Second-order bounds on the C1–C2 spin correlation in the aniline radical cation

The aniline radical cation, C₆H₇N⁺, is the planar ring C(NH₂)–CH–CH–CH–CH–CH, numbered 1 to 6 in that order, with N7 on C1. The ring atoms lie on a circle in the yz plane, with z pointing from its centre to C1 and numbers increasing from +z towards +y, and outside bonds are radial (120° angles within substituents). Its bonds, and their symmetric copies, are C1–C2 = 1.44, C2–C3 = 1.38, C3–C4 = 1.42, C1–N7 = 1.34, N–H = 1.01 and C–H = 1.09 Å. Ĥ is the Coulomb Hamiltonian of 7 π electrons (42 more are frozen) in 7 orbitals: π₁² π₂² π₃² π₄¹ of Hartree–Fock (ROHF) in cc-pVDZ, and the 3 virtual π combinations closest to the STO-3G space. Its rounded integrals define a finite-basis problem, not the continuum one. Energies are in Eh, with totals counted from E(ROHF) = −285.510 Eh. The spin-averaged Fock levels are π₁ −0.738 (40% on N7), π₂ −0.629 (33% on N7), π₃ −0.541 (26% each on C2 and C6), π₄ −0.357 (37% on C4), π₅ 0.047 (39% on C1), π₆ 0.056 (26% each on C3 and C5) and π₇ 0.257 (17% each on C3 and C5). Percentages are uncertified weights of orbitals on atoms and, below, of vectors in excitations i → a of the ROHF determinant (only the largest are listed).

ψ is the lowest of 404 ²B₁ states (in C₂v), and A is the C1–C2 spin correlation, the scalar product of the π spins on the two atoms, averaged over its C₂v images. Operators are projected on these states. Atomic orbitals are the valence STO-3G functions, projected on the active orbitals and Löwdin-orthogonalized. Enclose ⟨A⟩ in ψ with a width quadratic in the error of the trial states φ: Ritz vectors in the Hartree–Fock determinant's Krylov spaces. A sharp floor under the second level may be used. Bounds are rounded outwards. Widths are taken from the printed bounds; other table entries, intermediate steps and diagnostics use unrounded values.

As exceptions, shares of the width and ratios quoted in the text come from the printed numbers. The bound s on the sine of φ's angle to ψ is rounded up.

On the ²B₁ states, verified factorizations give A₋ = −0.5 ≤ A ≤ A₊ = 0.25. The second ²B₁ level (73% π₂ → π₄), rounded down, is β = 0.069. A verified Cholesky factorization of Ĥ − β plus a rank-one term proves that only ψ lies below it (this step needs the whole matrix, and is not timed below). Let E and a be the means in φ, r = (Ĥ − E)φ, σ = ‖r‖ and f = (A − a)φ. By Temple and Eckart, the sine of φ's angle to ψ is at most s = σ/√(σ² + (β − E)²).

For x ⊥ φ, subtracting [Ĥ, |x⟩⟨φ| − |φ⟩⟨x|] from A leaves ⟨A⟩ unchanged since ψ is an eigenstate (the hypervirial theorem). In φ, the mean becomes a′ = a − 2⟨r, x⟩ and the spread ρ = ‖f − Kx‖, where K is Ĥ − E projected off φ. Splitting ψ along and across φ then puts ⟨A⟩ between a′ ∓ 2sρ + s²(A∓ − a′ ∓ 2σ‖x‖), and solving Kx ≈ f removes the term linear in s.

Krylov 8 has E = −0.0686 and σ = 0.005943, so s = 0.005943/√(0.005943² + 0.1376²) ≈ 0.0432. It has a = −0.07900, ‖f‖ = 0.2215 and ⟨r, f⟩ = −1.37×10⁻⁵. On f, K has mean 0.59257 and root mean square 0.67939, so the best multiple is x = (0.59257/0.67939²) f = 1.28 f, with ρ = 0.2215×√(1 − (0.59257/0.67939)²) ≈ 0.108. With x minimizing ρ among m vectors f, Kf, …:
m | ms | ρ | ‖x‖ | a′ | 2sρ | lower | upper
0 | – | 0.222 | 0 | −0.07900 | 0.0191 | −0.099 | −0.059
1 | 0.3 | 0.108 | 0.284 | −0.07896 | 0.00935 | −0.090 | −0.068
2 | 2 | 0.0604 | 0.446 | −0.07909 | 0.00521 | −0.086 | −0.073
4 | 3 | 0.0218 | 0.581 | −0.07911 | 0.00188 | −0.0818 | −0.0765
8 | 4 | 0.00287 | 0.621 | −0.07915 | 0.000248 | −0.0802 | −0.0782
16 | 6 | 0.000153 | 0.622 | −0.07920 | 1.32×10⁻⁵ | −0.0801 | −0.0785

At m = 16 the bounds are −0.07920 − 1.32×10⁻⁵ − 0.00186×(0.4208 + 0.0074) and −0.07920 + 1.32×10⁻⁵ + 0.00186×(0.3292 + 0.0074). The two terms in ρ are then 1.6% of the width, against 96% at m = 0. The last x is 46% π₁ → π₄, 9.1% π₁ π₃ → π₅ π₆ and 5.4% π₁ → π₅, and its largest contributions to a′ − a are 0.00033 (π₁ → π₄), −0.00020 (π₂ → π₄) and −0.00018 (π₄ → π₅).

Diagonalization gives −0.07922, from which these errors are counted. Each row uses the first m within 15% of its best width, and the last column divides its width by 0.0184, the distance from ROHF's −0.0608 to the uncertified true −0.0792 (A₋ or A₊ marks a bound no better than that):
φ | dimension | σ | s | error of a | of the last a′ | width at m = 0 | m used | lower | upper | relative width
ROHF | 1 | 0.227 | 0.957 | 0.018 | 0.0037 | 0.75 | 0 | A₋ | A₊ | 41
Krylov 2 | 2 | 0.0934 | 0.591 | −0.00046 | 0.0023 | 0.74 | 8 | −0.27 | 0.09 | 20
Krylov 4 | 4 | 0.0276 | 0.199 | 6.6×10⁻⁵ | 0.00087 | 0.22 | 8 | −0.098 | −0.062 | 2.0
Krylov 6 | 6 | 0.0150 | 0.109 | 0.00072 | 0.00016 | 0.12 | 8 | −0.085 | −0.074 | 0.60
Krylov 8 | 8 | 0.00594 | 0.0432 | 0.00022 | 1.7×10⁻⁵ | 0.040 | 16 | −0.0801 | −0.0785 | 0.087
Krylov 12 | 12 | 0.00190 | 0.0139 | −1.6×10⁻⁵ | −5.8×10⁻⁷ | 0.013 | 16 | −0.07931 | −0.07915 | 0.0087

For ROHF the commutator gains less than 15%. From Krylov 2 to Krylov 12, s falls 43-fold, the plain width 57-fold and the corrected one 2200-fold. The ROHF value, −0.060802, is first excluded by Krylov 4, and Krylov 12 proves that correlation in this space lowers ⟨A⟩ by 0.01834 to 0.01851. ⟨A⟩ is negative, as Krylov 4 is the first to prove.